Lower bounds from smaller clusters, for an exciton on a neutral donor with hole mass 5 and electron masses 10 and 1 in a plane

Four point charges move in a continuous plane, with H = Σ pᵢ²/2mᵢ + Σᵢ<ⱼ qᵢqⱼ/rᵢⱼ and ħ = 1. Particles 1 to 4 have charges +1, −1, +1, −1 and masses ∞, 10, 5, 1. E is the bottom of the spectrum. Labels such as 12 name groups of particles. Bound E by splitting H.

Bounds are rounded outwards (lower ones down, upper ones up). Gaps, and percentages of them, come from the printed numbers.

If H is split into pieces, E is at least the sum of their ground energies. An attraction −g/r with kinetic energy νk²/2, where the momentum k is conjugate to the separation, has the ground energy −2g²/ν. An isolated pair has ν = 1/mᵢ + 1/mⱼ:
attracting pairs | g | ν | energy alone
12 | 1 | 0.1 | −20
14 | 1 | 1 | −2
23 | 1 | 0.3 | −20/3
34 | 1 | 1.2 | −5/3

Drop the repulsions (13, 24) and divide each particle's kinetic energy equally among its attractions. Rounded down, the pairs get ν₁₂ = 0.05; ν₁₄ = 0.5; ν₂₃ = 0.15; ν₃₄ = 0.6, so E ≥ −2[1/0.05 + 1/0.5 + 1/0.15 + 1/0.6] ≥ −60.667. Better, particle 2 gives all to 12; 3 gives all to 23; 4 gives 0.5 to 14 and 0.5 to 34. Then ν₁₂ = 0.1; ν₁₄ = ν₃₄ = 0.5; ν₂₃ = 0.2, and E ≥ −2[1/0.1 + 2 × 1/0.5 + 1/0.2] = −38.000.

Any combination Σcₙpₙ with cⱼ − cᵢ = 1 (and c₁ = 0) is conjugate to the separation of i and j. A semidefinite program picks
k₁₂ = p₂ + 0.259p₃ + 0.072p₄, ν₁₂ = 0.0963
k₁₄ = 0.002p₂ + 0.038p₃ + p₄, ν₁₄ = 0.548
k₂₃ = −0.121p₂ + 0.879p₃ + 0.189p₄, ν₂₃ = 0.238
k₃₄ = −0.005p₂ − 0.124p₃ + 0.876p₄, ν₃₄ = 0.574
To three decimals, Σνk² is 0.1p₂² + 0.2p₃² + 0.997p₄², and twice the kinetic energy is 0.1p₂² + 0.2p₃² + p₄². Unrounded, the latter minus the former is positive semidefinite. So E ≥ −2[1/0.0963 + 1/0.548 + 1/0.238 + 1/0.574] ≥ −36.306.

A triple can also keep part of a repulsion. Each takes a positive part of the kinetic form, which fixes its three ν (rounded here, with their shares of the isolated values; the rest of each is spent in triples that lack that pair). Its energy is at least inf (hφ)/φ for its Hamiltonian h and any φ > 0 (Barta). Here log φ is a polynomial of 255 terms in compactified distances, and Bernstein expansions verify the infimum. With optimized shares:
124: potential −0.43/r₁₂ − 1/r₁₄ + 0.99/r₂₄, with ν₁₂ = 0.04291 (43%), ν₁₄ = 0.23201 (23%), ν₂₄ = 0.22247 (20%). Its pair 14 alone would have −8.620, and the triple is above −8.7119.
123: potential −0.57/r₁₂ − 0.99/r₂₃ + 1/r₁₃, with ν₁₂ = 0.05709 (57%), ν₂₃ = 0.21157 (71%), ν₁₃ = 0.10776 (54%). Its pair 12 alone would have −11.38, and the triple is above −11.4887.
234: potential −0.01/r₂₃ − 1/r₃₄ + 0.01/r₂₄, with ν₂₃ = 0.04906 (16%), ν₃₄ = 1.10670 (92%), ν₂₄ = 0.71136 (65%). Its pair 34 alone would have −1.807, and the triple is above −1.8235.
No attraction goes to 134. So E ≥ −8.7119 − 11.4887 − 1.8235 ≥ −22.025.

From above, 200 correlated Gaussians give E ≤ −21.667, in ball arithmetic. Relative to that energy:
pieces | E ≥ | gap | seconds
pairs, equal shares | −60.667 | 180% | –
pairs, tuned shares | −38.000 | 75% | –
pairs, mixed momenta | −36.306 | 68% | 0.02
triples | −22.025 | 1.7% | 48
Thus −22.025 ≤ E ≤ −21.667, from the row for triples. Triples close 98% of the gap that pairs leave.

The rest is uncertified. The triples' own trial energies add up to −21.831, so up to about 54% of their gap comes from bounding them, and the rest from the splitting. With the repulsions dropped, the best triples would give about −35.2. In the Gaussian state the repulsion is 0.463 (13) and 0.433 (24), or 6.1% of the pairs' gap of 14.639. Each triple's mean in that state exceeds its bound. The last column is the loss, relative to |E|, of the best splitting without that triple and its copies.
triple | mean | excess, over all copies | loss without it
124 | −8.5032 | 0.2087 | 10%
123 | −11.3704 | 0.1183 | 35%
234 | −1.7939 | 0.0296 | under 0.5%

The relaxations' optimal ⟨1/r⟩, beside the Gaussian state's:
pairs | coupling | pairs' optimum | triples' optimum | Gaussians
12 | −1 | 41.5 | 39 | 40.0
13 | +1 | dropped | 2.6 | 0.463
14 | −1 | 7.30 | 2.2 | 0.436
23 | −1 | 16.8 | 3.1 | 0.475
24 | +1 | dropped | 1.8 | 0.433
34 | −1 | 6.97 | 3.6 | 3.33